Weighted clusters for the spin-1/2 J–Q model on the square-octagon lattice, J = (1, 1), Q = 1

Spins 1/2 sit on the infinite square-octagon lattice (4.8²). Its 2D cell has four sites (A1 to A4), and A4(0,−1) is A4 shifted by (0,−1) cells. Each cell's six bonds form two symmetry classes:
class 1, J₁ = 1: A1–A2, A1–A3, A2–A4, A3–A4 (making squares)
class 2, J₂ = 1: A1–A4(0,−1), A2–A3(1,0) (making dimers)
H = Σ J Sᵢ·Sⱼ − Q Σ R counts each bond once, with Q = 1 and ħ = 1. Each cell has a term R on the ring A1–A2–A4–A3. On a ring 1–2–3–4, R = Π₁₂Π₃₄ + Π₁₄Π₂₃, with the singlet projector Πᵢⱼ = 1/4 − Sᵢ·Sⱼ. Bound the ground-state energy per site, e.

Bounds are rounded outwards (lower ones down, upper ones up). Unless stated otherwise, gaps and percentages come from the printed numbers.

Let c₁, c₂ be the means of ⟨S·S⟩ over each class and r that of ⟨R⟩ over the rings. Then e = c₁ + 0.5 c₂ − 0.25 r. One bond has S·S = −3/4, 1/4 at total spin 0, 1, with levels −0.75, 0.25. R lies between 0 and 3/2. Term by term, e ≥ −(3/2) × 0.75 − (1/4) × 1.5 = −1.5000.

Any state bounds e from above. These repeat a unit along the given cell vectors, perhaps with commuting or disjoint gates on top, so that interval arithmetic can evaluate them on the infinite lattice.
optimized unit | repeated by | e ≤
eight unentangled spins | (1,1) (1,−1) | −0.5 + 10⁻⁶
one 16-site cluster | (2,0) (0,2) | −0.8842
one 16-site cluster joined by four 4-site gates | (2,0) (1,−2) | −0.8886

For Anderson's cluster bound, spread one cell's total couplings, 4 for c₁, 2 for c₂ and −1 for r, over the matching terms in a cluster, to make an operator W. Averaged over its symmetry copies, ⟨W⟩ = 4e in the ground state, so e ≥ λ/4 for its lowest eigenvalue λ. The weights can be tuned, and other terms added with weights that cancel over equivalent places, since neither changes that average. These are six of 44 clusters tried with tuned weights, each the best trade-off of bound and simplicity in its size range, except IV, picked as a weaker contrast:
I, A1 with its three neighbours and three further sites: A1, A4(0,−1), A2, A3, A4, A2(−1,0), A3(1,0)
II, A1 with its three neighbours and five further sites: A1, A4(0,−1), A2, A3, A4, A2(−1,0), A3(1,0), A2(0,−1), A3(0,−1)
III, A1 with its three neighbours and six further sites: A1, A4(0,−1), A2, A3, A4, A2(0,−1), A3(0,−1), A1(0,−1), A2(−1,0), A3(1,0)
IV, a class-2 bond with its four neighbours and four further sites: A1, A4(0,−1), A2, A3, A2(0,−1), A3(0,−1), A4, A1(0,−1), A1(0,1), A4(0,−2)
V, a class-1 square with its four neighbours and five further sites: A1, A2, A4, A3, A2(−1,0), A3(1,0), A1(0,1), A4(0,−1), A1(−1,0), A4(−1,0), A3(−1,0), A1(1,0), A4(1,0)
VI, a class-1 square with its four neighbours and eight further sites: A1, A2, A4, A3, A1(0,1), A2(−1,0), A3(1,0), A4(0,−1), A1(1,0), A1(−1,0), A2(0,1), A2(0,−1), A3(0,1), A3(0,−1), A4(1,0), A4(−1,0)

The table has certified lower bounds on e, with the number of free weights in brackets. The gap is from a row's best bound to the best trial state's energy, relative to 0.8574, that state's depth below the infinite-temperature energy −0.03125.
cluster | sites | bonds by class | equal weights | tuned weights | added pair terms | added four-site terms | gap | seconds
I | 7 | 4+3 | −0.9226 | −0.9196 (2) | −0.9175 (6) | −0.9175 (27) | 3.4% | 0.2
II | 9 | 6+3 | −0.9106 | −0.9072 (3) | −0.9034 (9) | −0.9025 (38) | 1.6% | 0.8
III | 10 | 8+3 | −0.9290 | −0.9052 (5) | −0.9008 (14) | −0.9003 (83) | 1.4% | 1
IV | 10 | 8+3 | −0.9234 | −0.9171 (2) | −0.9105 (5) | −0.9102 (15) | 2.5% | 0.7
V | 13 | 10+4 | −0.9208 | −0.9003 (7) | −0.8970 (28) | not run | 0.98% | 3
VI | 16 | 12+4 | −0.9017 | −0.8997 (1) | −0.8973 (4) | not run | 1.0% | 22
On V, tuned weights close 64% of the gap from −0.9208 and added pair terms 10%. The 9 sites of II beat the 10 of IV by 0.0077.

Number the sites of V from 1 to 13. Each row's terms share its weight evenly.
for | terms | equal weight | mean in a ground state of that W | tuned weight
c₁ | 1–2, 2–3 | 0.8 | −0.442 | 1.8
c₁ | 1–4, 3–4 | 0.8 | −0.458 | 1.9
c₁ | 5–9, 5–10 | 0.8 | −0.492 | 0.2
c₁ | 6–12, 6–13 | 0.8 | −0.474 | 0.4
c₁ | 9–11, 10–11 | 0.8 | −0.500 | −0.3
c₂ | 1–8, 3–7 | 1 | −0.269 | 0.9
c₂ | 2–6 | 0.5 | −0.198 | 0.5
c₂ | 4–5 | 0.5 | −0.098 | 0.6
r | 1–2–3–4 | −0.5 | 1.266 | −0.8
r | 9–5–10–11 | −0.5 | 1.481 | −0.2
Equal weights let c₂ be −0.269 on 1–8 but −0.098 on the equivalent 4–5. Tuning gives these two terms the weights 0.45 and 0.60, and both means become −0.116 in a mixture of the tuned W's lowest states. For total Sᶻ = 1/2, 3/2, 5/2, 7/2, 9/2, W's lowest levels are −3.6024, −3.6024, −3.5429, −3.3503, −3.0316, and no other sector goes below the least of them. With these rounded weights, interval Cholesky factorization proves W ≥ −3.6025, so e ≥ −0.9007. The table's −0.9003 comes from a separate certificate, with the weights tuned to seven decimals.

That optimum still tells apart operators that the lattice makes equivalent. Added terms equalize the sets (a) and (b) in turn, each the best of up to four tried, using two of the 21 further free weights.
set | added terms | mean just before its turn | weight
(a) | S·S on 5–6 | 0.046 | −0.036
(a) | S·S on 7–8 | 0.247 | 0.036
(b) | S·S on 5–7, 5–8 | −0.078 | 0.1
(b) | S·S on 6–7, 6–8 | −0.126 | −0.1
The ten earlier weights are now 2.016, 2.188, 0.305, 0.007, −0.516, 0.924, 0.453, 0.623, −0.704, −0.296. With this rounding, W ≥ −3.5897, so e ≥ −0.8975, a gain of 0.0032. With unrounded weights, the two steps bring 66% and 34% of the gain. The table's −0.8970 comes from a separate certificate, with all 28 free weights tuned to seven decimals.

The best lower bound is the table's entry for V with added pair terms, whose certificate isn't printed. So −0.8970 ≤ e ≤ −0.8886, which is 0.3886 to 0.3970 below the unentangled state's −0.5. Diagonalizing 20 sites with periods (2,−3) (1,1) gives an uncertified −0.9045, which the lower bound rules out for the infinite lattice.
uncertified mean | optimum of cluster V | best trial state | difference × coefficient in e
c₁ | −0.4870 | −0.4929 | −0.0059
c₂ | −0.1020 | −0.0569 | 0.0226
r | 1.4357 | 1.4689 | −0.0083
The last column adds up to 0.0084, which is cluster V's gap.

Retuning cluster V, without added terms, at other values of Q gives these bounds, beside its uncertified means:
Q | e ≥ | c₁ | c₂ | r
0.25 | −0.6470 | −0.44 | −0.26 | 1.21
0.5 | −0.7268 | −0.47 | −0.19 | 1.33
0.75 | −0.8121 | −0.48 | −0.14 | 1.39
1.25 | −0.9902 | −0.49 | −0.10 | 1.45
1.5 | −1.0811 | −0.49 | −0.08 | 1.46
2 | −1.2647 | −0.50 | −0.06 | 1.48
Used as a trial state at another Q, the original ground state has energy e + (−0.25 r)(Q − 1), which can't be below that row's bound. Since e ≤ −0.8886, Q = 0.5 gives r ≥ (−0.7268 + 0.8886)/0.125 ≥ 1.294.